A particle in a convex heptagon

The vertices are A(1, 0), B(5, 3), C(6, 4), D(5, 5), E(2, 6), F(1, 5) and G(0, 1). Bound the lowest eigenvalue λ of the continuum −∇² with hard walls.

Bounds are rounded outwards (lower ones down, upper ones up), and mean energies are rounded up. Gaps and errors come from the printed bounds.

Each side has a linear function d that vanishes on it, and a point's distance from it is d/|∇d|.

side | function | length | value at (3, 4) | length/distance
AB | d₁ = 4y + 3 − 3x | 5 | 10 | 5/2
BC | d₂ = y + 2 − x | √2 | 3 | 2/3
CD | d₃ = 10 − x − y | √2 | 3 | 2/3
DE | d₄ = 20 − x − 3y | √10 | 5 | 2
EF | d₅ = x + 4 − y | √2 | 3 | 2/3
FG | d₆ = 4x + 1 − y | √17 | 9 | 17/9
GA | d₇ = x + y − 1 | √2 | 6 | 1/3

The area is S = 19.5, the perimeter P = 17.942, and the last column adds up to Q = 8.7222. As d₁ + d₄ + d₆ = 24, the inradius is R ≤ 24/(5 + √10 + √17) ≤ 1.954. With j = 2.4048255… the first zero of J₀, the classical inequalities for convex regions give:

name | inequality | bound
Hersch | λ ≥ (π/2R)² | 0.6462
Makai | λ ≥ (πP/4S)² | 0.5222
Faber–Krahn | λ ≥ πj²/S | 0.9317
Pólya–Szegő | λ ≤ j²Q/2S | 1.294
Pólya | λ ≤ (πP/2S)² | 2.089

Next, |∇ψ|² = (12/25)(∂xψ + ∂yψ)² + (1/25)(2∂xψ − 3∂yψ)² + (1/25)(3∂xψ − 2∂yψ)². The longest chords in these directions are (9/2)×(1, 1) (between D and (1/2, 1/2)), (7/6)×(2, −3) (between E and (13/3, 5/2)) and (6/5)×(3, −2) (between E and (28/5, 18/5)). On a chord t×v, the squared derivative along v costs at least π²/t², so λ ≥ π²(16/675 + 36/1225 + 1/36) ≥ 0.7981.

Barta's bound is the infimum of −∇²φ/φ for a positive φ. With φ = d₁^0.9 d₂^0.1 d₃^0.4 d₄^0.6 d₅^0.3 d₆^0.7 d₇^0.6 that ratio is

2.25/d₁² + 0.18/d₂² + 0.48/d₃² + 2.4/d₄² + 0.42/d₅² + 3.57/d₆² + 0.48/d₇² − 1.26/(d₁d₂) + 0.72/(d₁d₃) + 9.72/(d₁d₄) + 3.78/(d₁d₅) + 20.16/(d₁d₆) − 1.08/(d₁d₇) + 0.24/(d₂d₄) + 0.12/(d₂d₅) + 0.7/(d₂d₆) − 1.92/(d₃d₄) + 1.68/(d₃d₆) + 0.96/(d₃d₇) − 0.72/(d₄d₅) + 0.84/(d₄d₆) + 2.88/(d₄d₇) − 2.1/(d₅d₆) − 2.52/(d₆d₇).

Exact Bernstein coefficients on 20 triangles show it to be at least 0.754. At (2.5, 3.7), where d = (10.3, 3.2, 3.8, 6.4, 2.8, 7.3, 5.2), it is 0.7561. This bound is below Faber–Krahn's.

Crouzeix–Raviart elements prove λ₂ ≥ 2.24, so Temple's bound is mean − variance/(2.24 − mean). The trial states are d₁d₂d₃d₄d₅d₆d₇ times a polynomial. The mean energy and variance below belong to the polynomial that is best for Temple, and Rayleigh's upper bound has its own.

degree | terms | mean | variance | Temple | Rayleigh | gap/Rayleigh | time
0 | 1 | 1.230 | 0.975 | 0.264 | 1.230 | 79% | 8 ms
1 | 3 | 1.278 | 0.893 | 0.349 | 1.205 | 71% | 10 ms
2 | 6 | 1.255 | 0.757 | 0.486 | 1.155 | 58% | 10 ms
4 | 15 | 1.316 | 0.535 | 0.736 | 1.137 | 35% | 20 ms
6 | 28 | 1.404 | 0.4173 | 0.904 | 1.132 | 20% | 30 ms
8 | 45 | 1.451 | 0.3615 | 0.992 | 1.1299 | 12% | 70 ms

Lehmann–Goerisch with 876 quintic finite-element functions gives 1.127895 ≤ λ ≤ 1.127897. Measured from the latter, Temple's error at degree 8 is about 68 times Rayleigh's. At B, with 171.9°, ψ grows as r^1.05, but these polynomials as r².